Free energy of the Blume–Emery–Griffiths model on the bilayer kagome lattice

The infinite bilayer kagome lattice has sites A to F in each cell (x,y). The bonds are A–B, A–C, A–C(−1,0), A–E, A–E(0,−1), B–D, B–D(−1,0), B–F, B–F(0,−1), C–D, C–E, C–E(1,−1), D–F, D–F(1,−1), E–F and their translates, where a bare letter means cell 0. Each site has a spin σ = +1, 0 or −1. The Boltzmann weight has a factor (4/5)^(σᵢσⱼ) · 2^(σᵢ²σⱼ²) for each bond. Z sums these weights on a box of N sites with free boundaries. Bound p = lim (ln Z)/N, which is −βf per site.

Bounds are rounded outwards (lower ones down, upper ones up). Gaps and percentages come from the printed numbers.

Give the states +, 0, − independent probabilities (28/57, 1/57, 28/57) on every site. By Gibbs–Bogoliubov, p is at least any state's entropy plus its mean log weight, here 0.7693 + 2.4131 ln 2, so p ≥ 2.4419.

Order the sites by y, then x, then letter, and write the weight as a product of one factor W per site, which depends on that site and on a few earlier ones, its shield. Summing over the last site turns its W into a number R(shield), and so on backwards, so each site multiplies Z by between min R and max R. Moving a positive factor from some sites in one W to their translates in another leaves p unchanged, and can make R more even. Each site is numbered 0, and its shield 1, 2, … is the first k of its list, but always includes those before the semicolon, with which it interacts.
A: C(−1,0), E(0,−1); E(1,−1), D(−1,0), F(0,−1), F(1,−1), E(−1,0)
B: A, D(−1,0), F(0,−1); F(1,−1), E(1,−1), F(−1,0), F(2,−1)
C: A, E(1,−1); B, F(1,−1), E(2,−1), F(2,−1), E(−1,0)
D: C, B, F(1,−1); F(2,−1), A, E(1,−1), E(2,−1)
E: C, A; D, B, E(−1,0), F(−1,0), E(2,−1)
F: E, D, B; F(−1,0), E(−1,0), F(2,−1), F(−2,0)
Shield states are listed up to reversing all spins.

With nothing moved, only the sites that interact with site 0 matter.
A: W = (4/5)^(σ₀σ₁ + σ₀σ₂) · 2^(σ₀²σ₁² + σ₀²σ₂²), so R(++) = 64/25 + 1 + 25/4 = 981/100, R(+0) = R(0+) = 8/5 + 1 + 5/2 = 51/10, R(+−) = 2×4 + 1 = 9, R(00) = 3.
B: W = (4/5)^(σ₀σ₁ + σ₀σ₂ + σ₀σ₃) · 2^(σ₀²σ₁² + σ₀²σ₂² + σ₀²σ₃²), so R(+++) = 4.096 + 1 + 15.625 ≈ 20.72, R(++0) = R(+0+) = R(0++) = 2.560 + 1 + 6.250 = 9.810, R(++−) = R(+−+) = R(+−−) = 6.40 + 1 + 10.00 = 17.40, R(+00) = R(0+0) = R(00+) = 1.600 + 1 + 2.500 = 5.100, R(+0−) = R(+−0) = R(0+−) = 2×4.000 + 1 = 9.000, R(000) = 3 = 3.000.
C: W = (4/5)^(σ₀σ₁ + σ₀σ₂) · 2^(σ₀²σ₁² + σ₀²σ₂²), so R(++) = 64/25 + 1 + 25/4 = 981/100, R(+0) = R(0+) = 8/5 + 1 + 5/2 = 51/10, R(+−) = 2×4 + 1 = 9, R(00) = 3.
D: W = (4/5)^(σ₀σ₁ + σ₀σ₂ + σ₀σ₃) · 2^(σ₀²σ₁² + σ₀²σ₂² + σ₀²σ₃²), so R(+++) = 4.096 + 1 + 15.625 ≈ 20.72, R(++0) = R(+0+) = R(0++) = 2.560 + 1 + 6.250 = 9.810, R(++−) = R(+−+) = R(+−−) = 6.40 + 1 + 10.00 = 17.40, R(+00) = R(0+0) = R(00+) = 1.600 + 1 + 2.500 = 5.100, R(+0−) = R(+−0) = R(0+−) = 2×4.000 + 1 = 9.000, R(000) = 3 = 3.000.
E: W = (4/5)^(σ₀σ₁ + σ₀σ₂) · 2^(σ₀²σ₁² + σ₀²σ₂²), so R(++) = 64/25 + 1 + 25/4 = 981/100, R(+0) = R(0+) = 8/5 + 1 + 5/2 = 51/10, R(+−) = 2×4 + 1 = 9, R(00) = 3.
F: W = (4/5)^(σ₀σ₁ + σ₀σ₂ + σ₀σ₃) · 2^(σ₀²σ₁² + σ₀²σ₂² + σ₀²σ₃²), so R(+++) = 4.096 + 1 + 15.625 ≈ 20.72, R(++0) = R(+0+) = R(0++) = 2.560 + 1 + 6.250 = 9.810, R(++−) = R(+−+) = R(+−−) = 6.40 + 1 + 10.00 = 17.40, R(+00) = R(0+0) = R(00+) = 1.600 + 1 + 2.500 = 5.100, R(+0−) = R(+−0) = R(0+−) = 2×4.000 + 1 = 9.000, R(000) = 3 = 3.000.
Hence, rounding outwards, 3 × 3.000 × 3 × 3.000 × 3 × 3.000 ≤ e^(6p) ≤ 981/100 × 20.73 × 981/100 × 20.73 × 981/100 × 20.73, and 1.098 ≤ p ≤ 2.658.

At k = 2, move factors from 1 of A to 0 of C; 1 of B to 0 of A; 2 of B to 0 of D; 3 of B to 0 of F; 1 of C to 0 of A; 2 of D to 0 of B; 1 of D to 0 of C; 3 of D to 0 of F; 3 of F to 0 of B and 2 of F to 0 of D.
A: W = (4/5)^(σ₀σ₁ + σ₀σ₂) · 2^(2σ₀² + σ₀²σ₁² + σ₀²σ₂² − σ₁²), so R(++) = 128/25 + 1/2 + 25/2 = 453/25, R(+0) = 16/5 + 1/2 + 5 = 87/10, R(+−) = 2×8 + 1/2 = 33/2, R(0+) = 32/5 + 1 + 10 = 87/5, R(00) = 2×4 + 1 = 9.
B: W = (4/5)^(σ₀σ₁ + σ₀σ₂ + σ₀σ₃) · 2^(2σ₀² + σ₀²σ₁² + σ₀²σ₂² + σ₀²σ₃² − σ₁² − σ₂² − σ₃²), so R(+++) = 2.048 + 0.125 + 7.813 = 9.986, R(++0) = R(+0+) = R(0++) = 2.560 + 0.250 + 6.250 = 9.060, R(++−) = R(+−+) = R(+−−) = 3.200 + 0.125 + 5.000 = 8.325, R(+00) = R(0+0) = R(00+) = 3.200 + 0.500 + 5.000 = 8.700, R(+0−) = R(+−0) = R(0+−) = 2×4.000 + 0.250 = 8.250, R(000) = 2×4.000 + 1 = 9.000.
C: W = (4/5)^(σ₀σ₁ + σ₀σ₂) · 2^(2σ₀² + σ₀²σ₁² + σ₀²σ₂² − σ₁²), so R(++) = 128/25 + 1/2 + 25/2 = 453/25, R(+0) = 16/5 + 1/2 + 5 = 87/10, R(+−) = 2×8 + 1/2 = 33/2, R(0+) = 32/5 + 1 + 10 = 87/5, R(00) = 2×4 + 1 = 9.
D: W = (4/5)^(σ₀σ₁ + σ₀σ₂ + σ₀σ₃) · 2^(2σ₀² + σ₀²σ₁² + σ₀²σ₂² + σ₀²σ₃² − σ₁² − σ₂² − σ₃²), so R(+++) = 2.048 + 0.125 + 7.813 = 9.986, R(++0) = R(+0+) = R(0++) = 2.560 + 0.250 + 6.250 = 9.060, R(++−) = R(+−+) = R(+−−) = 3.200 + 0.125 + 5.000 = 8.325, R(+00) = R(0+0) = R(00+) = 3.200 + 0.500 + 5.000 = 8.700, R(+0−) = R(+−0) = R(0+−) = 2×4.000 + 0.250 = 8.250, R(000) = 2×4.000 + 1 = 9.000.
E: W = (4/5)^(σ₀σ₁ + σ₀σ₂) · 2^(σ₀²σ₁² + σ₀²σ₂²), so R(++) = 64/25 + 1 + 25/4 = 981/100, R(+0) = R(0+) = 8/5 + 1 + 5/2 = 51/10, R(+−) = 2×4 + 1 = 9, R(00) = 3.
F: W = (4/5)^(σ₀σ₁ + σ₀σ₂ + σ₀σ₃) · 2^(2σ₀² + σ₀²σ₁² + σ₀²σ₂² + σ₀²σ₃² − σ₂² − σ₃²), so R(+++) = 4.096 + 0.250 + 15.625 ≈ 19.97, R(++0) = R(+0+) = 18.12, R(++−) = R(+−+) = R(+−−) = 16.65, R(+00) = 17.40, R(+0−) = R(+−0) = 16.50, R(0++) = 9.060, R(0+0) = R(00+) = 8.700, R(0+−) = 2×4.000 + 0.250 = 8.250, R(000) = 9.000.
Hence, rounding outwards, 87/10 × 8.250 × 87/10 × 8.250 × 3 × 8.250 ≤ e^(6p) ≤ 453/25 × 9.986 × 453/25 × 9.986 × 981/100 × 19.98, and 1.959 ≤ p ≤ 2.613.

Next, arbitrary moved factors are optimized for each side separately, the lower one by a local search. The upper bound is then the Markov entropy decomposition, which replaces the entropy per site by that of a site given its shield. Gaps are relative to Δ = p − 1.8688, the gain over uniformly random states, which is 0.628 at the midpoint of the best bounds.
k | shield states | p ≥ | p ≤ | gap/Δ | time
2 | 57 | 2.469 | 2.525 | 8.9% | 0.2 s
3 | 84 | 2.473 | 2.515 | 6.7% | 0.2 s
4 | 246 | 2.484 | 2.507 | 3.7% | 0.5 s
5 | 732 | 2.4930 | 2.4998 | 1.1% | 1 s
6 | 2,190 | 2.4956 | 2.4976 | 0.32% | 8 s
7 | 6,564 | 2.4960 | 2.4972 | 0.19% | 51 s

The Bethe approximation, 2.5020, lies 0.76% of Δ above the best upper bound. At k = 4, the upper bound is 2.658 with nothing moved, 2.592 with one-site factors and 2.507 with pairs, as with all factors.

The local distribution that attains the k = 7 upper bound has, uncertified, ⟨σᵢσⱼ⟩ = −0.190, ⟨σᵢ²σⱼ²⟩ = 0.971 and ⟨σᵢ²⟩ = 0.985, against 0, 0.965 and 0.982 in the product state. With an added weight w^(σᵢ²) for each site, the bounds on p are these.
w | product state ≥ | k = 4 ≥ | k = 4 ≤
4/5 | 2.222 | 2.265 | 2.287
7/8 | 2.310 | 2.353 | 2.375
10/11 | 2.348 | 2.391 | 2.413
1 | 2.441 | 2.484 | 2.507
11/10 | 2.535 | 2.578 | 2.601
8/7 | 2.573 | 2.616 | 2.638
5/4 | 2.661 | 2.704 | 2.727